Delsarte–Yudin bounds for 96 particles on the sphere S³ with the Riesz repulsion 1/r⁴

N = 96 classical particles lie on the unit sphere in ℝ⁴, and r is the chord between two. The energy E sums 1/r⁴ over all 4560 pairs, and E₀ is its minimum.

Bounds are rounded outwards (lower ones down, upper ones up). Gaps come from the printed bounds.

With t = x·y = 1 − r²/2, a pair has f(t) = 1/(2 − 2t)². The zonal polynomials of S³ are P₁ = t, P₂ = (4t² − 1)/3, P₃ = 2t³ − t, P₄ = (16t⁴ − 12t² + 1)/5, P₅ = (16t⁵ − 16t³ + 3t)/3, P₆ = (64t⁶ − 80t⁴ + 24t² − 1)/7, … By the addition theorem, each structure factor S_k = 1 + (1/48) Σ_pairs P_k(t) is a sum of squares. For h = Σ c_k P_k,
E = 4608 c₀ − 48 h(1) + Σ_pairs (f − h) + 48 Σ_(k≥1) c_k S_k,
so E₀ ≥ 4608 c₀ − 48 h(1) if h ≤ f and c₁, c₂, … ≥ 0.

Where should h touch f? The uniform moments are ⟨t^j⟩ = 0, 1/4, 0, 1/8, 0, 5/64, 0, 7/128, 0, … If S₁ to S_m vanished, a particle's 95 partners would have Σ t^j = 96⟨t^j⟩ − 1 = −1, 23, −1, 11, −1, 13/2, −1, 17/4, −1, … up to j = m. Rule m, the Gauss or Radau quadrature for these sums, puts w partners at each root t of a polynomial. As f's derivatives are nonnegative, its Hermite interpolant there is an h ≤ f. Each has c_k ≥ 0, and proves E₀ ≥ 48 Σ w f. The last column is the rule's own 1 + Σ w P_(m+1)(t), which no real configuration can make negative. The table skips some m, and its entries are calculated from the unrounded t and w.
m | polynomial | t (w) | f(t) | lower bound | S_(m+1)
1 | 95t + 1 | −0.011 (95) | 0.2448 | 1116 | −31
2 | (t + 1)(47t − 11) | −1 (18.83), 0.234 (76.17) | 0.06250, 0.4261 | 1614 | −34
3 | 91t² + 3t − 22 | −0.508 (46.92), 0.475 (48.08) | 0.1099, 0.9087 | 2344 | −17
4 | (t + 1)(66t² − 19t − 11) | −1 (6.65), −0.289 (52.34), 0.577 (36.01) | 0.06250, 0.1505, 1.396 | 2811 | −18
5 | 82t³ + 6t² − 39t − 1 | −0.715 (23.12), −0.026 (46.81), 0.667 (25.07) | 0.08502, 0.2377, 2.256 | 3343 | −11
7 | 264t⁴ + 40t³ − 183t² − 15t + 14 | −0.817 (12.43), −0.339 (32.93), 0.256 (34.16), 0.749 (15.47) | 0.07569, 0.1395, 0.4512, 3.969 | 3952 | −6.6
8 | (t + 1)(560t⁴ − 104t³ − 336t² + 39t + 21) | −1 (1.59), −0.702 (17.98), −0.210 (32.52), 0.331 (29.51), 0.767 (13.4) | 0.06250, 0.08631, 0.1707, 0.5592, 4.591 | 4089 | −5.3
9 | 656t⁵ + 240t⁴ − 560t³ − 144t² + 87t + 9 | −0.881 (6.75), −0.552 (20.88), −0.094 (29.68), 0.385 (25.51), 0.777 (12.18) | 0.07067, 0.1037, 0.2088, 0.6612, 5.006 | 4160.1 | −1.1
10 | (t + 1)(312t⁵ + 80t⁴ − 260t³ − 48t² + 39t + 3) | −1 (0.54), −0.839 (8.11), −0.515 (20.75), −0.073 (28.71), 0.392 (24.85), 0.778 (12.04) | 0.06250, 0.07393, 0.1090, 0.2171, 0.6773, 5.053 | 4166.7 | 5.7
At m = 11, 40t⁶ + 168t⁵ + 20t⁴ − 140t³ − 27t² + 21t + 2 has a root outside (−1, 1). Rule 10 has S₁₂ = 7.1, S₁₃ = −5.3, S₁₄ = −0.88, S₁₅ = 1.5, S₁₆ = 0.77.

For an explicit h of degree 5, round the nodes to −0.7, −0.7, 0, 0, 0.7, 0.7 (doubled where h is tangent). Calculated unrounded and shown to 4 decimals, f's divided differences are
order 0: 0.0865, 0.0865, 0.25, 0.25, 2.7778, 2.7778
order 1: 0.1018, 0.2336, 0.5, 3.6111, 18.5185
order 2: 0.1883, 0.3806, 4.4444, 21.2963
order 3: 0.2748, 2.9027, 24.0741
order 4: 1.8771, 15.1224
order 5: 9.4609
h = 0.0865 + 0.1018(t + 0.7) + 0.1883(t + 0.7)² + 0.2748(t + 0.7)²t + 1.8771(t + 0.7)²t² + 9.4609(t + 0.7)²t²(t − 0.7)
= 0.25 + 0.5t − 1.7523t² − 1.7331t³ + 8.4997t⁴ + 9.4609t⁵
= 0.8744 + 2.59 P₁ + 3.4669 P₂ + 3.8639 P₃ + 2.6562 P₄ + 1.7739 P₅.
Here f − h = (t + 0.7)²t²(t − 0.7)² f⁽⁶⁾(ξ)/720 ≥ 0, h(1) = 15.225 and E₀ ≥ 3298.

Rule 10 violates S₁₃ ≥ 0. Linear programs go further, with h ≤ f proved in interval arithmetic.
degree | k > 10 held at S_k ≈ 0 | nearest shells t (w) with w ≥ 0.01, uncertified | lower bound | next S_k ≤ −0.002 (k ≤ 30) | seconds
13 | 13 | −0.041 (25.78), 0.399 (24.15), 0.778 (11.95) | 4170.4 | S₁₄ = −3.0 | 0.08
14 | 13, 14 | 0.011 (19.8), 0.405 (23.31), 0.779 (11.88) | 4172.8 | S₁₅ = −3.7 | 0.07
15 | 13, 14, 15 | 0.153 (12.99), 0.429 (19.92), 0.781 (11.62) | 4182.8 | S₁₆ = −1.4 | 0.1
16 | 13, 14, 15, 16 | 0.201 (12.47), 0.438 (18.32), 0.781 (11.57) | 4183.8 | S₁₇ = −1.4 | 0.1
30 | 13, 14, 15, 16, 17, 21, 22, 26, 27 | 0.264 (12.64), 0.454 (15.44), 0.781 (11.47) | 4186.8 | – | 0.2

The best of 1000 numerical descents has, numerically, 50 kinds of site, with t from −0.967 to 0.828. Its verified energy gives 4186.8 ≤ E₀ ≤ 4229.4. Relative to the upper bound, the gap is 74% at degree 1, 62% at 2, 45% at 3, 34% at 4, 21% at 5, 6.6% at 7, 3.3% at 8, 1.6% at 9, 1.5% at 10, 1.4% at 13, 1.3% at 14, 1.1% at 15, 1.1% at 16 and 1.0% at 30.

Of the remaining gap of 42.6, Σ (f − h) supplies 45.6% (all shares are uncertified, and from unrounded values). Here the trial's pairs are assigned to the relaxed optimum's nearest shell in t, for the first 7 of 10:
r | partners, relaxed | partners, trial | share of gap
0.661 | 11.5 | 11.58 | 37.8%
1.045 | 15.4 | 16.48 | 3.1%
1.214 | 12.6 | 12.04 | 0.1%
1.427 | 8.17 | 7.4 | under 0.1%
1.486 | 12.8 | 13.48 | under 0.1%
1.587 | 7.78 | 5.77 | under 0.1%
1.675 | 4.29 | 7.56 | under 0.1%
The S_k supply 54.4%, with 29.2% from those that the next table leaves out. Forbidding P_k at degree 30 adds the last column to the relative gap. A 0 means zero within the solvers' tolerance.
k | c_k | relaxed S_k | trial S_k | share of gap | loss
1 | 3.89 | 0 | 4.9×10⁻⁵ | under 0.1% | 87%
2 | 6.07 | 0 | 0.0018 | 1.2% | 68%
8 | 1.39 | 0 | 0.071 | 11.1% | 4.8%
9 | 0.545 | 0 | 0.13 | 8.3% | 1.6%
10 | 0 | 0.99 | 1.3 | 0% | 0
11 | 0 | 5.7 | 4.7 | 0% | 0
12 | 0 | 2.1 | 2.0 | 0% | 0
13 | 0.196 | 0 | 0.21 | 4.6% | 0.38%

No slack term can exceed the gap, so a ground state has every r ≥ 0.35 (by interval bounds on the last f − h; the trial's least is 0.586) and S₁ ≤ 42.6/(48c₁) ≤ 0.23, or |Σx| ≤ 4.7.